The scattering length of the potential (1 + r²)e^(−r²) in the s wave, bounded by its Born series

In the continuum in three dimensions, H = −∇² + g v(r) (ħ = 1, mass ½), with v(r) = (1 + r²)e^(−r²). At zero energy and ℓ = 0 the radial function R approaches 1 − a/r. How tightly do N Born terms confine a at g = 2 and g = −1.2, and what changes with ℓ = 1?

Bounds are rounded outwards (lower ones down, upper ones up), as is the limit on the eigenvalues x, but coefficients in formulas go to the nearest. Percentages, except shares of μ, come from the printed numbers.

In the Born series a = m₀g − m₁g² + m₂g³ − …, each order inserts v and the zero-energy Green function 1/max(r, s) once more. Piecewise Taylor polynomials enclose these nested integrals in 0.3 s:

m₀ = ∫ r² v dr = 5√π/8 ≈ 1.107784
m₁ ≈ 0.8126959, m₂ ≈ 0.6183996, m₃ ≈ 0.4723977, m₄ ≈ 0.3610452, m₅ ≈ 0.2759586, m₆ ≈ 0.2109261

These are moments of a positive measure μ on the eigenvalues x of the Birman–Schwinger kernel K = √v (−∇²)⁻¹ √v, and a = ∫ g dμ/(1 + gx). Here Tr K = 1 and Tr K² ≈ 0.59762, which exceeds each x², so 0 < x < 1/1.29. For g > −1.29, Jensen's inequality for dμ shows that 1.10778g/(1 + 0.733623g) is below a for repulsion and above it for attraction. For x dμ it gives a ≤ 1.10778g − 0.812696g²/(1 + 0.760924g). For (1 − 1.29x)dμ, whose mean is (m₁ − 1.29m₂)/(m₀ − 1.29m₁) ≈ 0.251833, it gives a ≥ 0.0879912g/(1 + 0.251833g) + 1.01979g/(1 + 100g/129). With m₀m₂ − m₁² ≈ 0.024578, m₀m₃ − m₁m₂ ≈ 0.020744 and m₁m₃ − m₂² ≈ 0.0014976, the two-point Gauss rule sharpens the first formula to (1.10778g + 0.122252g²)/(1 + 0.843981g + 0.0609325g²). Decimals are shown rounded, while these formulas, the Born sums and the bounds use unrounded ones. The tables use such rules for N moments, fixing nodes at the ends of the range as needed (Radau, Lobatto), and gaps are relative to a as found by direct integration.

At g = 2 the series diverges, its radius being below m₀/m₁ ≈ 1.363:
N | Born sum | lower | upper | gap
1 | 2.216 | 0.868 | 2.22 | 147%
2 | −1.035 | 0.897 | 0.941 | 4.8%
3 | 3.912 | 0.9167 | 0.9266 | 1.1%
4 | −3.646 | 0.92253 | 0.9245 | 0.21%
5 | 7.907 | 0.922576 | 0.9226440 | 0.0074%
6 | −9.754 | 0.92263778 | 0.9226414 | 0.00039%
Direct integration (uncertified) gives 0.92263789, so the upper bound has 95% of the slack at N = 4.

At g = −1.2 the sector has no bound state, since 1.2 < 1.29:
N | Born sum | lower | upper | gap
1 | −1.329 | −19.1 | −1.3 | 116%
2 | −2.500 | −18.2 | −11.1 | 46%
3 | −3.568 | −17.7 | −14.79 | 19%
4 | −4.548 | −17.1 | −15.384 | 11%
5 | −5.446 | −15.57 | −15.39844 | 1.1%
6 | −6.270 | −15.4058 | −15.3989821 | 0.044%
7 | −7.026 | −15.399081 | −15.39898913 | 0.00060%
Direct integration (uncertified) gives −15.39898926, so the four-term sum misses by 70% and the Gauss rule by 0.097%.

With ℓ = 1, R approaches r − a/r²:
m₀ = ∫ r⁴ v dr/3 = 7√π/16 ≈ 0.7754486
m₁ ≈ 0.1036269, m₂ ≈ 0.01703431, m₃ ≈ 0.002926804
Now Tr K = 1/3 ≈ 0.33333 and Tr K² ≈ 0.034814, so 0 < x < 1/5.3. For g > −5.3, 0.329126g/(1 + 0.0589899g) + 0.446322g/(1 + 10g/53) ≤ a ≤ 0.775449g − 0.103627g²/(1 + 0.164381g). At g = 2 that is 1.2368 ≤ a ≤ 1.2390, around the integrated 1.237908, a gap of 0.18% instead of 1.1%. The Gauss rule (0.775449g + 0.0546748g²)/(1 + 0.204142g + 0.00531344g²) gives a ≥ 1.237879. Numerically, the largest x is 1/5.722 instead of 1/1.308, and its share of μ 70% instead of 95%.